Ising model on the half-garnet lattice, with J₁, J₂, J₃ and J₄′

The infinite half-garnet lattice has sites (3,0,−2), (2,1,0), (−2,3,0), (0,2,1), (1,0,2), (0,−2,3), repeated with periods (4,4,4), (4,−4,4) and (−4,4,4), with metric R² = x² + y² + z². Each site has a spin σ = ±1, and H = Σ J σᵢσⱼ, counting each pair once, with couplings labelled by symmetry class.

class | R² | example | pairs per site
1 | 6 | (2,1,0) to (0,2,1) | 2
2 | 20 | (2,1,0) to (−2,3,0) | 2
3 | 22 | (−2,3,0) to (1,0,2) | 2
4′ | 38 | (−6,1,0) to (0,2,1) | 2

Bound the ground-state energy per site, E₀, for (J₁, J₂, J₃, J₄′) = (5, −1, −1, 1), (−10, 6, 5, 1), (8, 2, −1, 3) and (6, 2, 1, −2).

With spatial averages C = ⟨σᵢσⱼ⟩, the energy per site is E = 2J₁C₁ + 2J₂C₂ + 2J₃C₃ + 2J₄′C₄′. An inequality that holds in every state of a small cluster can be averaged over all the cluster's symmetry images. That makes it a linear constraint on these moments in any configuration, periodic or not. Below, a, b, c, … are the values on a cluster's sites, in order, and brackets give the classes of their pairs. Each step adds a constraint that the last optimum violates, and minimizes E again. The steps were picked from a wider search, with the final certificate known.

For (5, −1, −1, 1), E = 10C₁ − 2C₂ − 2C₃ + 2C₄′. Term by term, E ≥ −16 at the moments (C₁, C₂, C₃, C₄′) = (−1, 1, 1, −1).
On the equilateral triangle a (2,1,0), b (0,2,1), c (1,0,2) [all pairs in class 1], ⟨(a+b+c)²⟩ = 3 + 6C₁ ≥ 1, as the sum is odd, so L₁ = 1 + 3C₁ ≥ 0. It was −2 at the last optimum; now linear programming gives E ≥ −28/3 at (−1/3, 1, 1, −1).
On the triangle a (2,1,0), b (−2,3,0), c (1,0,2) [ac in class 1; ab in 2; bc in 3], (a−b+c)² ≥ 1 gives L₂ = 1 + C₁ − C₂ − C₃ ≥ 0. It was −4/3; now E ≥ −20/3 at (−1/3, 1, −1/3, −1).
On (2,1,0), (6,3,0), (0,2,1) [ac in 1; ab in 2; bc in 4′], (b+c−a)² ≥ 1 gives L₃ = 1 − C₁ − C₂ + C₄′ ≥ 0. It was −2/3, but (−1/3, 1/3, 1/3, −1) still reaches −20/3.
On (4,2,−1), (−2,3,0), (1,0,2) [ac, bc in 3; ab in 4′], (a+b−c)² ≥ 1 gives L₄ = 1 − 2C₃ + C₄′ ≥ 0. It was −2/3; now E ≥ −56/9 at (−1/3, 5/9, 1/9, −7/9).
On a (4,2,−1), b (2,1,0), c (−2,3,0), d (0,2,1), e (1,0,2) [ab, bd, be, cd, de in 1; ad, bc in 2; ae, ce in 3; ac in 4′], ⟨(b+d+e−a−c)²⟩ = 5 + 2C₁ − 4C₂ − 4C₃ + 2C₄′ ≥ 1, so L₅ = 2 + C₁ − 2C₂ − 2C₃ + C₄′ ≥ 0. It was −4/9; now E ≥ −6 at (−1/3, 1/3, 0, −1).
On a (5,4,−2), b (3,0,−2), c (1,0,2), d (0,6,3), e (6,5,4) [ab, bc in 2; cd, de, ea in 4′], one of a = b, b = c, c ≠ d, d ≠ e, e ≠ a must fail. Their failure rates obey 2(1 − C₂)/2 + 3(1 + C₄′)/2 ≥ 1, or L₆ = 3 − 2C₂ + 3C₄′ ≥ 0. It was −2/3; now E ≥ −52/9 at (−1/3, 1/3, 1/9, −7/9).
The certificate is E + 52/9 = (28/9)L₁ + (1/3)L₄ + (2/3)L₅ + (1/3)L₆, in which no term is negative. From above, a search of periodic cells suggests σ = −1 only where z ≡ 0, 2, 4, 7, 9, 11 mod 12 (18-site cell). Per cell 24 of 36, 12 of 36, 16 of 36 and 32 of 36 pairs are antiparallel, which matches the optimum, so E₀ = −52/9.
Relative to the ordering energy (a uniformly random configuration’s energy minus this one’s), 52/9, the gap went 177%, 62%, 15%, 15%, 7.7%, 3.8%, 0, and dropping one constraint reopens it to 108% (L₁), 3.8% (L₄), 3.8% (L₅) or 3.8% (L₆). For general couplings the multipliers are (6J₁ + 3J₂ + J₃ + 2J₄′)/9 on L₁, (3J₂ − 2J₃ + 2J₄′)/3 on L₄, (−3J₂ − J₃ − 2J₄′)/3 on L₅ and (J₃ + 2J₄′)/3 on L₆. Varying J₂ alone, the proof holds for −4/3 ≤ J₂ ≤ −1/3. Below −4/3 the structure is beaten by σ = −1 only where y ≡ 1 mod 2 (6-site cell), with moments (−1/3, 1, −1/3, −1/3).

For (−10, 6, 5, 1), E = −20C₁ + 12C₂ + 10C₃ + 2C₄′. With L₁ to L₆, E ≥ −44 at (1, −1, −1, −1).
On (3,0,−2), (2,1,0), (0,2,1) [ab, bc in 1; ac in 3], (a−b+c)² ≥ 1 gives L₇ = 1 − 2C₁ + C₃ ≥ 0. It was −2; now E ≥ −24 at (1/2, −1, 0, −1).
On (2,1,0), (−2,3,0), (0,2,1) [ac, bc in 1; ab in 2], (a+b−c)² ≥ 1 gives L₈ = 1 − 2C₁ + C₂ ≥ 0. It was −1, but (0, −1, −1, −1) still reaches −24.
On the sites of L₂, (a+b+c)² ≥ 1 gives L₉ = 1 + C₁ + C₂ + C₃ ≥ 0. It was −1; now E ≥ −96/5 at (1/5, −3/5, −3/5, −1).
On the sites of L₄, (a+b+c)² ≥ 1 gives L₁₀ = 1 + 2C₃ + C₄′ ≥ 0. It was −6/5; now E ≥ −84/5 at (1/5, −3/5, −3/5, 1/5).
On a (3,0,−2), b (4,2,−1), c (2,1,0), d (0,2,1), e (1,0,2) [ab, ac, bc, cd, ce, de in 1; ae, bd in 2; ad, be in 3], ⟨(a+b−c+d+e)²⟩ = 5 − 4C₁ + 4C₂ + 4C₃ ≥ 1, so L₁₁ = 1 − C₁ + C₂ + C₃ ≥ 0. It was −2/5; now E ≥ −44/3 at (1/3, −1/3, −1/3, −1/3).
The certificate is E + 44/3 = (2/3)L₇ + (20/3)L₈ + 2L₁₀ + (16/3)L₁₁. Take σ = −1 only at (0,−2,−5), (2,−1,−4), (4,−2,−3), (3,0,−2), (−3,4,−2), (−4,2,−1), (2,1,0), (−2,3,0), (0,2,1), (1,0,2), (7,4,2), (6,5,4), with periods (0,8,0), (8,0,8), (8,0,−8) (24-site cell). Per cell 16 of 48, 32 of 48, 32 of 48 and 32 of 48 pairs are antiparallel, which matches the optimum, so E₀ = −44/3.
Relative to the ordering energy, 44/3, the gap went 200%, 64%, 64%, 31%, 15%, 0, and dropping one constraint reopens it to 9.1% (L₇), 36% (L₈), 9.1% (L₁₀) or 15% (L₁₁). The simpler choice of σ = −1 only where 2x + y + 2z ≡ 0, 1, 2, 5 mod 8 (12-site cell) has moments (1/3, −1/3, −1/3, 1/3), so the certificate's nonzero term is L₁₀ = 2/3, and it lies 2·(2/3) = 4/3 above the lower bound.

For (8, 2, −1, 3), E = 16C₁ + 4C₂ − 2C₃ + 6C₄′. With L₁ to L₁₁, E ≥ −14 at (−1/3, −2/3, 0, −1).
On the sites of L₃, (a+b+c)² ≥ 1 gives L₁₂ = 1 + C₁ + C₂ + C₄′ ≥ 0. It was −1; now E ≥ −148/15 at (−1/3, 1/5, 1/15, −13/15).
On a (4,−2,−3), b (6,−5,0), c (0,−6,1), d (1,0,2), e (0,6,3), f (6,5,4), g (5,4,−2) [ab in 3; bc, cd, de, ef, fg, ga in 4′], one of a ≠ b, b ≠ c, c ≠ d, d ≠ e, e ≠ f, f ≠ g, g ≠ a must fail. Their failure rates obey (1 + C₃)/2 + 6(1 + C₄′)/2 ≥ 1, or L₁₃ = 5 + C₃ + 6C₄′ ≥ 0. It was −2/15; now E ≥ −128/13 at (−1/3, 7/39, 1/13, −11/13).
On (−6,1,0), (0,2,1), (−1,−4,2) [ab, bc in 4′; ac in a further class 7′, with R² = 54], (a+b+c)² ≥ 1 gives 1 + 2C₄′ + C₇′ ≥ 0. On (6,3,0), (0,2,1), (4,−2,5) [ab in 4′; bc in a further class 5, with R² = 48; ac in 7′], (a+b−c)² ≥ 1 gives 1 + C₄′ − C₅ − C₇′ ≥ 0. On a (2,−1,−4), b (2,1,0), c (6,3,0), d (0,2,1), e (1,0,2) [bd, be, de in 1; ab, bc in 2; ad, ce in a further class 4, with R² = 38; ae, cd in 4′; ac in 5], ⟨(a+b+c+d+e)²⟩ = 5 + 6C₁ + 4C₂ + 4C₄′ + 4C₄ + 2C₅ ≥ 1, so 2 + 3C₁ + 2C₂ + 2C₄′ + 2C₄ + C₅ ≥ 0. On a (6,3,0), b (0,2,1), c (0,6,3), d (6,5,4), e (3,0,6) [ad, bc in 2; be, de in 4; ab, cd in 4′; ac, ae, bd, ce in a further class 7″, with R² = 54], ⟨(a+b+c+d−e)²⟩ = 5 + 4C₂ + 4C₄′ − 4C₄ ≥ 1, so 1 + C₂ + C₄′ − C₄ ≥ 0. Adding these four with weights 1, 1, 1 and 2 cancels C₄, C₅ and C₇′ and leaves L₁₄ = 6 + 3C₁ + 4C₂ + 7C₄′ ≥ 0. It was −8/39; now E ≥ −88/9 at (−1/3, 1/9, 1/9, −7/9).
The certificate is E + 88/9 = (37/9)L₁ + L₄ + (8/3)L₁₂ + (1/3)L₁₄. Take σ = −1 only where 6x + 6y + z ≡ 0, 1, 2, 3, 4, 5, 6, 13, 14, 15, 16, 17 mod 24 (36-site cell). Per cell 48 of 72, 32 of 72, 32 of 72 and 64 of 72 pairs are antiparallel, which matches the optimum, so E₀ = −88/9.
Relative to the ordering energy, 88/9, the gap went 43%, 0.91%, 0.70%, 0, and dropping one constraint reopens it to 64% (L₁), 9.1% (L₄), 13% (L₁₂) or 0.70% (L₁₄). For general couplings the multipliers are (6J₁ − 8J₂ + J₃ + 2J₄′)/9 on L₁, −J₃ on L₄, (14J₂ − 4J₃ − 8J₄′)/3 on L₁₂ and (J₃ + 2J₄′ − 2J₂)/3 on L₁₄. Varying J₄′ alone, the proof holds for 5/2 ≤ J₄′ ≤ 4. Below 5/2 the structure is beaten by σ = −1 only where x + 2y + 2z ≡ 0, 1, 5, 6 mod 8 (12-site cell), with moments (−1/3, −1/3, 1/3, −1/3).

For (6, 2, 1, −2), E = 12C₁ + 4C₂ + 2C₃ − 4C₄′. With L₁ to L₁₄, E ≥ −34/3 at (−1/3, −1, 1/3, 1).
On the sites of L₈, (a+b+c)² ≥ 1 gives L₁₅ = 1 + 2C₁ + C₂ ≥ 0. It was −2/3; now E ≥ −10 at (−1/3, −1/3, −1/3, 1).
On the sites of L₁₁, ⟨(a+b+c+d+e)²⟩ = 5 + 12C₁ + 4C₂ + 4C₃ ≥ 1, so L₁₆ = 1 + 3C₁ + C₂ + C₃ ≥ 0. It was −2/3; now E ≥ −26/3 at (−1/3, −1/3, 1/3, 1).
On a (0,−2,3), b (6,−3,4), c (5,−4,−2), d (4,2,−1), e (−2,3,0), f (−1,4,2) [ef in 1; ab, bc, cd, de, fa in 4′], one of a = b, b = c, c = d, d = e, e ≠ f, f = a must fail. Their failure rates obey 5(1 − C₄′)/2 + (1 + C₁)/2 ≥ 1, or L₁₇ = 4 + C₁ − 5C₄′ ≥ 0. It was −4/3; now E ≥ −38/5 at (−1/3, −1/3, 1/3, 11/15).
On a (−2,−3,−4), b (−4,−2,−3), c (−3,−4,−2), d (−5,0,−2), e (−3,4,−2), f (−4,−6,−1), g (−4,2,−1), k (−2,−5,0), l (−6,1,0), m (2,1,0), o (−2,3,0), p (0,−6,1), r (0,2,1), s (−1,−4,2), t (1,0,2), u (−1,4,2), v (0,−2,3), w (−2,−3,4), add these lines, whose means follow the arrows:
  3(eo + fk + kp + ou) + 2(bc + bd + ck + dg + go + ks + or + rt + sv + tv) + ac + cf + eg + gl + mr + ps + ru + sw → 40C₁
  2(cs + eu + fp + gr) + ak + bg + cd + kw + lo + mo + rv + st → 16C₂
  2(af + el + mu + pw) − (cp + er + fs + gu) − 2(ad + bl + mv + tw) → −4C₃
  −2(be + df + pt + uv) − 3(as + cw + gm + lr) − 4(cg + rs) → −28C₄′
  bs + cv + dr + gt − (bo + dk + kt + ov) → 0, in class 4
  br + ct + ds + gv − 2(am + lw) → 0, in a further class 5′, with R² = 48
  ae + fl + mp + uw − (co + gk + kr + os) → 0, in a further class 7, with R² = 54
Over 2¹⁸ states the least sum is −40, so L₁₈ = 10 + 10C₁ + 4C₂ − C₃ − 7C₄′ ≥ 0. It was −2/15; now E ≥ −566/75 at (−1/3, −23/75, 23/75, 11/15).
On a cluster of 18 sites, optimized weights (not listed), checked on all 2¹⁸ states, give L₁₉ = 44 + 48C₁ + 15C₂ − 4C₃ − 31C₄′ ≥ 0. It was −14/25; now E ≥ −1826/243 at (−67/243, −107/243, 65/243, 181/243).
The certificate is E + 1826/243 = (586/243)L₁₆ + (46/243)L₁₇ + (44/243)L₁₈ + (14/243)L₁₉. Take σ = −1 only at (1,0,−6), (0,6,−5), (2,7,−4), (11,0,−2), (6,−5,0), (−6,1,0), (2,1,0), (6,3,0), (−2,11,0), (0,−6,1), (0,2,1), (8,2,1), (7,−4,2), (1,0,2), (1,8,2), (0,6,3), (−5,0,6), (3,0,6), (−4,2,7), (2,1,8), (0,−2,11), with periods (4,4,4), (12,4,−12), (4,−12,12) (42-site cell). Per cell 54 of 84, 60 of 84, 30 of 84 and 12 of 84 pairs are antiparallel, and the moments are (−2/7, −3/7, 2/7, 5/7), so −1826/243 ≤ E₀ ≤ −52/7. The gap, (46/243)·(1/7) + (44/243)·(1/7) + (14/243)·(4/7) = 146/1701, comes from L₁₇ = 1/7, L₁₈ = 1/7 and L₁₉ = 4/7. The search did not close it.
Relative to the ordering energy, 52/7, the gap went 53%, 35%, 17%, 2.3%, 1.6%, 1.2%, and dropping one constraint widens it to 20% (L₁₆), 4.1% (L₁₇) or 1.6% (L₁₉). Dropping another loses only 0.062% (L₁₈) of that energy. The simpler choice of σ = −1 only at (1,0,−6), (0,6,−5), (3,0,−2), (6,−5,0), (−6,1,0), (2,1,0), (0,2,1), (1,8,2), (0,6,3), (2,−1,4), (3,0,6), (0,2,9), with periods (4,4,4), (8,0,−8), (−4,12,−4) (24-site cell) has moments (−1/3, −1/3, 1/3, 2/3), so the certificate's nonzero terms are L₁₇ = 1/3, L₁₈ = 1/3 and L₁₉ = 1, and it lies (46/243)·(1/3) + (44/243)·(1/3) + (14/243)·1 = 44/243 above the lower bound.

The searches whose results were kept took 2 s.